The order of the levels of a sum of two powers

In the continuum in three dimensions, H = −∇² + V(r) (ħ = 1, mass ½), with V(r) = r^(5/2) + 0.2r. A level's label starts with its number of radial nodes plus one. In what order do the lowest levels come, and how short a proof does each step have?

Bounds are rounded outwards (lower ones down, upper ones up), and each staircase's heights away from the curve that it bounds, sometimes with an extra margin. Gaps between levels come from the printed numbers.

At a fixed energy ε, the reduced radial function obeys w″ = Qw, with Q = ℓ(ℓ + 1)/r² + (V − ε). By Sturm's theorem its zeros count the sector's levels below ε, and raising Q can only remove zeros. So a staircase above Q can prove that one level is below ε, and a staircase below Q that the next is above. The table lists consecutive levels from a validated integration, with the running number of states, not counting spin. It then gives the uncertified kinetic energy, the gap to the next level, between the middles of their intervals and relative to the lower one's kinetic energy, a separating ε, and the fewest steps found for the two staircases, with at most 60 each and round radii.

level | E between | states | ⟨T⟩ | gap | ε | steps
1s | 3.447 and 3.448 | 1 | 1.85 | 133% | 4.7 | 4 + 3
1p | 5.907 and 5.908 | 4 | 3.19 | 80% | 7 | 9 + 3
1d | 8.458 and 8.459 | 9 | 4.59 | 3.2% | – | none found
2s | 8.605 and 8.606 | 10 | 4.68 | 53% | 9.8 | 7 + 3
1f | 11.081 and 11.082 | 17 | 6.04 | 3.2% | – | none found
2p | 11.272 and 11.273 | 20 | 6.15 | 40% | 13 | 11 + 7
1g | 13.762 and 13.763 | 29 | 7.51 | 2.9% | – | none found
2d | 13.982 and 13.983 | 34 | 7.64 | 1.4% | – | none found
3s | 14.090 and 14.091 | 35 | 7.71 | – | – | –

Three of these pairs of staircases are written out below. On a step of height ±k², let a be k times its length. Then y = w′/w becomes k(y + k tanh a)/(k + y tanh a) for +k², and k(y − k tan a)/(k + y tan a) for −k². w starts at zero, and the last step adds a zero if it's entered with y < −k. A wall is an infinitely high step, which starts w at zero or ends the count. Each row gives the radius where a step ends, its height (proved in interval arithmetic), a, the new y and the zeros so far. The proof itself uses unrounded a and y.

For 1p < 7, Q = 2/r² − 7 + 0.2r + r^(5/2), and a staircase above Q must give at least one zero:
r | height | a | y | zeros
0.31 | wall | – | ∞ | 0
0.58 | 13.93 | 1.008 | 4.880 | 0
0.85 | −0.68 | 0.2226 | 2.006 | 0
1.4 | −3.38 | 1.011 | −0.3388 | 0
1.65 | −2.43 | 0.3897 | −1.075 | 0
1.9 | −1.08 | 0.2598 | −1.864 | 0
2.25 | 1.44 | 0.4200 | −3.618 | 0
3.1 | 10.75 | 2.787 | 3.827 | 1
∞ | wall | – | – | 1

For 1d > 7, Q = 6/r² − 7 + 0.2r + r^(5/2), and a staircase below Q must give no zeros:
r | height | a | y | zeros
0.79 | 3.32 | 1.439 | 2.039 | 0
2.1 | −1.34 | 1.516 | −0.5764 | 0
∞ | 1.17 | – | k ≈ 1.082 | 0

For 2s < 9.8, Q = −9.8 + 0.2r + r^(5/2), and a staircase above Q must give at least two zeros:
r | height | a | y | zeros
0.83 | −9 | 2.490 | −3.933 | 0
1.6 | −6.24 | 1.923 | 0.5407 | 1
1.85 | −4.77 | 0.5460 | −0.6836 | 1
2.1 | −2.98 | 0.4316 | −1.808 | 1
2.4 | −0.39 | 0.1873 | −4.271 | 1
3.2 | 9.16 | 2.421 | 3.320 | 2
∞ | wall | – | – | 2

For 1f > 9.8, Q = 12/r² − 9.8 + 0.2r + r^(5/2), and a staircase below Q must give no zeros:
r | height | a | y | zeros
1 | 3.39 | 1.841 | 1.936 | 0
2.4 | −1.57 | 1.754 | −1.186 | 0
∞ | 1.68 | – | k ≈ 1.296 | 0

For 2p < 13, Q = 2/r² − 13 + 0.2r + r^(5/2), and a staircase above Q must give at least two zeros:
r | height | a | y | zeros
0.215 | wall | – | ∞ | 0
0.4 | 30.34 | 1.019 | 7.158 | 0
0.58 | −0.31 | 0.1002 | 3.098 | 0
0.78 | −6.68 | 0.5169 | 0.9685 | 0
1.5 | −9.01 | 2.161 | 10.51 | 1
1.95 | −6.77 | 1.171 | 0.4123 | 1
2.2 | −4.96 | 0.5568 | −0.8733 | 1
2.4 | −3.24 | 0.3600 | −1.897 | 1
2.7 | −0.2 | 0.1342 | −4.581 | 1
3.4 | 9.17 | 2.120 | 3.489 | 2
∞ | wall | – | – | 2

For 1g > 13, Q = 20/r² − 13 + 0.2r + r^(5/2), and a staircase below Q must give no zeros:
r | height | a | y | zeros
1 | 8.19 | 2.862 | 2.881 | 0
1.25 | 1.79 | 0.3345 | 1.955 | 0
1.45 | −0.67 | 0.1637 | 1.305 | 0
2.25 | −2.14 | 1.170 | −0.6922 | 0
2.5 | −1.01 | 0.2512 | −1.154 | 0
2.85 | 0.58 | 0.2666 | −1.579 | 0
∞ | 3.74 | – | k ≈ 1.934 | 0